Magnetization curves of an Ising model on the body-centred tetragonal lattice, with J₁, J₂ and J₄

The infinite body-centred tetragonal lattice consists of the integer points (x, y, z) with all three coordinates even or all odd, with metric R² = x² + y² + 3z². Each site has a spin σ = ±1, and H = Σ J σᵢσⱼ, counting each pair once, with couplings labelled by symmetry class.

class | R² | example | pairs per site
1 | 4 | (0,0,0) to (2,0,0) | 2
2 | 5 | (0,0,0) to (1,1,1) | 4
4 | 12 | (0,0,0) to (0,0,2) | 1

Bound the least energy per site E₀ at each magnetization M from 0 to 1, for (J₁, J₂, J₄) = (10, 3, 1), (−4, 3, 2) and (6, 2, −1).

With spatial averages M = ⟨σ⟩ and C = ⟨σᵢσⱼ⟩, the energy per site is E = 2J₁C₁ + 4J₂C₂ + J₄C₄. An inequality that holds in every state of a small cluster can be averaged over all the cluster's symmetry images. That makes it a linear constraint on these moments in any configuration, periodic or not. Below, a, b, c, … are the values on a cluster's sites, in order, and brackets give the classes of their pairs. Coexisting domains of two structures attain the chord between their points (M, E). Kanamori's method proves a chord to be E₀ by writing E minus the chord as a sum of nonnegative terms.

For (10, 3, 1), E = 20C₁ + 12C₂ + C₄. A search of periodic cells suggests these structures, with moments (M, C₁, C₂, C₄):
I: σ = −1 only where x + y + z ≡ 0, 1 mod 4 (4-site cell); (0, −1, 0, −1); E = −21
II: σ = −1 only where x + y + z ≡ 0 mod 4 (4-site cell); (1/2, 0, 0, 0); E = 0
III: σ = +1 everywhere; (1, 1, 1, 1); E = 33

On the pair a (0,0,0), b (0,0,2) [in class 4], L₁ = ⟨(1−a)(1−b)⟩ = 1 − 2M + C₄ ≥ 0.
On (0,0,0), (2,0,0) [in class 1], L₂ = ⟨(1−a)(1−b)⟩ = 1 − 2M + C₁ ≥ 0.
On the tetrahedron a (0,0,0), b (2,0,0), c (1,−1,1), d (1,1,1) [ab, cd in class 1; ac, ad, bc, bd in 2], ⟨(a+b+c+d−1)²⟩ = 5 − 8M + 4C₁ + 8C₂ ≥ 1, as the sum is odd, so L₃ = 1 − 2M + C₁ + 2C₂ ≥ 0.
Chord I–II is exact, as E − (42M − 21) = L₁ + 14L₂ + 6L₃ ≥ 0.
On (0,0,0), (1,1,1) [in class 2], L₄ = ⟨(1−a)(1−b)⟩ = 1 − 2M + C₂ ≥ 0.
Chord II–III is exact, as E − (66M − 33) = L₁ + 20L₂ + 12L₄ ≥ 0.

So in a field, with energy E − hM, M = 0 for 0 < h < 42, M = 1/2 for 42 < h < 66 and M = 1 for h > 66. A linear program at fixed M also bounds E₀, starting from the range that the one-site moment leaves each term alone (Fréchet's inequalities). The table gives its bound at the M of I and II as larger clusters are admitted, and the worst gap there, relative to the 21 by which I beats a random arrangement with the same M, which has E = 0.

M | 0 | 1/2 | gap
each term alone (Fréchet) | −33 | 0 | 57%
plus L on ≤ 4 sites | −21 | 0 | 0

For (−4, 3, 2), E = −8C₁ + 12C₂ + 2C₄. The candidates are:
IV: σ = −1 only where x ≡ 0 mod 2 (2-site cell); (0, 1, −1, 1); E = −18
V: σ = −1 only where z ≡ 0 mod 3 (3-site cell); (1/3, 1, −1/3, −1/3); E = −38/3
III: M = 1, E = 6

On (0,0,0), (1,1,1), (0,0,2) [ab, bc in 2; ac in 4], (a+b+c)² ≥ 1 gives L₅ = 1 + 2C₂ + C₄ ≥ 0.
Chord IV–V is exact, as E − (16M − 18) = 8L₄ + 2L₅ + 8(1 − C₁) ≥ 0.
Chord V–III is exact, as E − (28M − 22) = 2L₁ + 12L₄ + 8(1 − C₁) ≥ 0.
So M = 0 for 0 < h < 16, M = 1/3 for 16 < h < 28 and M = 1 for h > 28. At M = 0 the linear program's bound, with Fréchet's inequalities always kept, drops from −18 to −22 without L₅. No other single L matters there.

For (6, 2, −1), E = 12C₁ + 8C₂ − C₄. The candidates are:
VI: σ = −1 only where x − y ≡ 0 mod 4 (2-site cell); (0, −1, 0, 1); E = −13
VII: σ = −1 only at (0,0,0), with periods (2,2,0), (2,−2,0), (0,0,2) (4-site cell); (1/2, 0, 0, 1); E = −1
III: M = 1, E = 19

Chord VI–VII is exact, as E − (24M − 13) = 8L₂ + 4L₃ + (1 − C₄) ≥ 0.
Chord VII–III is exact, as E − (40M − 21) = 12L₂ + 8L₄ + (1 − C₄) ≥ 0.
So M = 0 for 0 < h < 24, M = 1/2 for 24 < h < 40 and M = 1 for h > 40. At M = 0 the linear program's bound drops from −13 to −21 without L₃. No other single L matters there.

The searches whose results were kept took under 0.01 s, with candidate clusters and inequalities already listed.